A sum of squares for the cluster model in a field on two fused pentagons

Each site has a spin ½ with Pauli matrices X, Y, Z, and a string is a product of these. Enclose the lowest eigenvalue E₀ of
  H = −2X₁Z₂Z₅Z₈ − Z₁X₂Z₃ − 2Z₂X₃Z₄ − Z₃X₄Z₅ − 2Z₁Z₄X₅Z₆ − Z₅X₆Z₇ − 2Z₆X₇Z₈ − Z₁Z₇X₈ − 2Y₁ − 2Y₂ − 2Y₃ − 2Y₄ − 2Y₅ − 2Y₆ − 2Y₇ − 2Y₈

Bounds are rounded outwards (lower ones down, upper ones up). Unless stated otherwise, percentages come from the rounded numbers as printed.

Giving each term its own lowest eigenvalue, E₀ ≥ −28. The aim is to write the energy as a constant plus squares A†A, whose means cannot be negative. H is unchanged by the site permutations (1 5)(2 4)(6 8) and (2 8)(3 7)(4 6). Average the ground state over the group that these generate, and write ≃ between operators that then have equal means. Then H ≃ −4X₁Z₂Z₅Z₈ − 4Z₁X₂Z₃ − 4Z₂X₃Z₄ − 4Y₁ − 8Y₂ − 4Y₃. In A†A, two strings with real coefficients leave a cross term only if they commute, and a relative factor i reverses that. Take
  A₁ = 6 − 3Z₅X₆Z₇ − 2Z₆X₇Z₈ − 5Y₇ + iZ₅Z₆Z₇
    A₁†A₁ = 75 − 36Z₅X₆Z₇ − 24Z₆X₇Z₈ − 60Y₇ + 12Z₅Y₆Y₇Z₈ − 6Y₆ − 4Z₅Y₇Z₈ + 10Z₅Z₆X₇ ≃ 75 − 36Z₁X₂Z₃ − 24Z₂X₃Z₄ − 60Y₃ + 12Z₁Y₂Y₃Z₄ − 6Y₂ − 4Z₁Y₃Z₄ + 10Z₁Z₂X₃
  A₂ = 9 − 3X₁Z₂Z₅Z₈ − 3Z₂X₃Z₄ − 7Y₂ + iZ₁X₂X₃ − iX₃X₄Z₅ − iX₅X₆Z₇ − iX₁Z₇X₈
    A₂†A₂ = 152 − 54X₁Z₂Z₅Z₈ − 54Z₂X₃Z₄ − 126Y₂ + 18X₁X₃Z₄Z₅Z₈ − 6X₁Z₂Y₅X₆Z₇Z₈ − 6Z₂Z₅Z₇Y₈ + 6Z₁Y₂Z₄ − 6Z₂Y₄Z₅ − 14Z₁Z₂X₃ − 2Z₁X₂X₄Z₅ − 2Z₁X₂X₃X₅X₆Z₇ + 2X₁X₃X₄Z₅Z₇X₈ + 2X₁X₅X₆X₈ ≃ 152 − 54X₁Z₂Z₅Z₈ − 54Z₂X₃Z₄ − 126Y₂ + 18Z₁Z₂X₃X₅Z₆ − 6Y₁X₂Z₃Z₄X₅Z₆ − 6Z₁Z₃Y₄Z₆ − 14Z₁Z₂X₃ − 2Z₁X₂X₄Z₅ + 2X₁X₂X₄X₅
  A₃ = 2Z₁Z₄X₅Z₆ + Z₅X₆Z₇ − 6Z₆X₇Z₈ + Z₁Z₇X₈ − 5iZ₆X₇X₈
    A₃†A₃ = 67 + 4Z₁Z₄Y₅Y₆Z₇ − 24Z₁Z₄X₅X₇Z₈ + 4Z₄X₅Z₆Z₇X₈ − 12Z₅Y₆Y₇Z₈ + 2Z₁Z₅X₆X₈ − 12Z₁Z₆Y₇Y₈ − 60Y₈ + 10Z₁Z₆Y₇ ≃ 67 + 4Y₁Y₂Z₃Z₅Z₈ − 24Z₁Z₂X₃X₅Z₆ + 4X₁Z₂Z₃X₄Z₈ − 24Z₁Y₂Y₃Z₄ + 2Z₁X₂X₄Z₅ − 60Y₂ + 10Z₁Y₃Z₄
  A₄ = 9 − 2X₁Z₂Z₅Z₈ − 2Z₁Z₄X₅Z₆ − 9Y₁ − iX₅X₆Z₇ + 4iX₁Z₇X₈
    A₄†A₄ = 187 − 36X₁Z₂Z₅Z₈ − 36Z₁Z₄X₅Z₆ − 162Y₁ + 8Y₁Z₂Z₄Y₅Z₆Z₈ − 4X₁Z₂Y₅X₆Z₇Z₈ + 16Z₂Z₅Z₇Y₈ − 4Z₁Z₄Y₆Z₇ + 16Y₁Z₄X₅Z₆Z₇X₈ − 72Z₁Z₇X₈ − 8X₁X₅X₆X₈ ≃ 187 − 72X₁Z₂Z₅Z₈ − 162Y₁ + 8Y₁Z₂Z₄Y₅Z₆Z₈ + 12Y₁X₂Z₃Z₄X₅Z₆ + 12Z₁Z₃Y₄Z₆ − 72Z₁X₂Z₃ − 8X₁X₂X₄X₅
Let W = 6A₁†A₁ + 4A₂†A₂ + 3A₃†A₃ + 2A₄†A₄, and compare it with the energy term by term:
operator | coefficient in W | in 90H
X₁Z₂Z₅Z₈ | 4·(−54) + 2·(−72) = −360 | −360
Z₁X₂Z₃ | 6·(−36) + 2·(−72) = −360 | −360
Z₂X₃Z₄ | 6·(−24) + 4·(−54) = −360 | −360
Y₁ | 2·(−162) = −324 | −360
Y₂ | 6·(−6) + 4·(−126) + 3·(−60) = −720 | −720
Y₃ | 6·(−60) = −360 | −360
Z₁Y₂Y₃Z₄ | 6·12 + 3·(−24) = 0 | 0
Z₁Y₃Z₄ | 6·(−4) + 3·10 = 6 | 0
Z₁Z₂X₃ | 6·10 + 4·(−14) = 4 | 0
Z₁Z₂X₃X₅Z₆ | 4·18 + 3·(−24) = 0 | 0
Y₁X₂Z₃Z₄X₅Z₆ | 4·(−6) + 2·12 = 0 | 0
Z₁Z₃Y₄Z₆ | 4·(−6) + 2·12 = 0 | 0
Z₁X₂X₄Z₅ | 4·(−2) + 3·2 = −2 | 0
X₁X₂X₄X₅ | 4·2 + 2·(−8) = −8 | 0
Y₁Y₂Z₃Z₅Z₈ | 3·4 = 12 | 0
X₁Z₂Z₃X₄Z₈ | 3·4 = 12 | 0
Y₁Z₂Z₄Y₅Z₆Z₈ | 2·8 = 16 | 0
1 | 6·75 + 4·152 + 3·67 + 2·187 = 1633 | 0
So 90H ≃ W − 1633 − 36Y₁ − 6Z₁Y₃Z₄ − 4Z₁Z₂X₃ + 2Z₁X₂X₄Z₅ + 8X₁X₂X₄X₅ − 12Y₁Y₂Z₃Z₅Z₈ − 12X₁Z₂Z₃X₄Z₈ − 16Y₁Z₂Z₄Y₅Z₆Z₈. As ⟨W⟩ ≥ 0 and no string's mean exceeds 1 in size, E₀ ≥ (−1633 − 36 − 6 − 4 − 2 − 8 − 12 − 12 − 16)/90 = −1729/90 ≥ −19.2112.

For an upper bound, start from the state with Y₁ = Y₂ = Y₃ = Y₄ = Y₅ = Y₆ = Y₇ = Y₈ = 1. With c = cos θ and s = sin θ, U = exp(iθG/2) has U†PU = cP + i·sPG if P anticommutes with G. Apply U in turn for
  G = X₆X₇Z₈, c₁ = 24/25, s₁ = −7/25
  G = Z₂X₃X₄, c₂ = 24/25, s₂ = −7/25
  G = X₁Z₄X₅Z₆, c₃ = 24/25, s₃ = −7/25
  G = Z₁Z₂Z₅Z₈, c₄ = 40/41, s₄ = 9/41
Only products of the fixed strings have nonzero means in the starting state, so ⟨X₁Z₂Z₅Z₈⟩ = c₃s₄ = 216/1025, ⟨Z₁X₂Z₃⟩ = ⟨Z₃X₄Z₅⟩ = ⟨Z₅X₆Z₇⟩ = ⟨Z₁Z₇X₈⟩ = 0, ⟨Z₂X₃Z₄⟩ = −s₂ = 7/25, ⟨Z₁Z₄X₅Z₆⟩ = −s₃c₄ = 56/205, ⟨Z₆X₇Z₈⟩ = −s₁ = 7/25, ⟨Y₁⟩ = ⟨Y₅⟩ = c₃c₄ = 192/205, ⟨Y₂⟩ = c₂c₄ = 192/205, ⟨Y₃⟩ = c₂ = 24/25, ⟨Y₄⟩ = c₂c₃ = 576/625, ⟨Y₆⟩ = c₁c₃ = 576/625, ⟨Y₇⟩ = c₁ = 24/25, ⟨Y₈⟩ = c₁c₄ = 192/205. This gives ⟨H⟩ = −2·(216/1025) − 2·(7/25) − 2·(56/205) − 2·(7/25) − 2·(192/205) − 2·(192/205) − 2·(24/25) − 2·(576/625) − 2·(192/205) − 2·(576/625) − 2·(24/25) − 2·(192/205) ≤ −17.1068.

Hence −19.2112 ≤ E₀ ≤ −17.1068, a gap of 12% of the trial energy's depth below the spectrum's mean (at 0). Numerically (uncertified) E₀ ≈ −17.5964, so the lower bound has 77% of the slack. Of the unrounded lower bound's slack in the ground state, in shares rounded to add up, the squares in turn hold 11%, 16%, 19%, 14%, and the leftover terms 40%.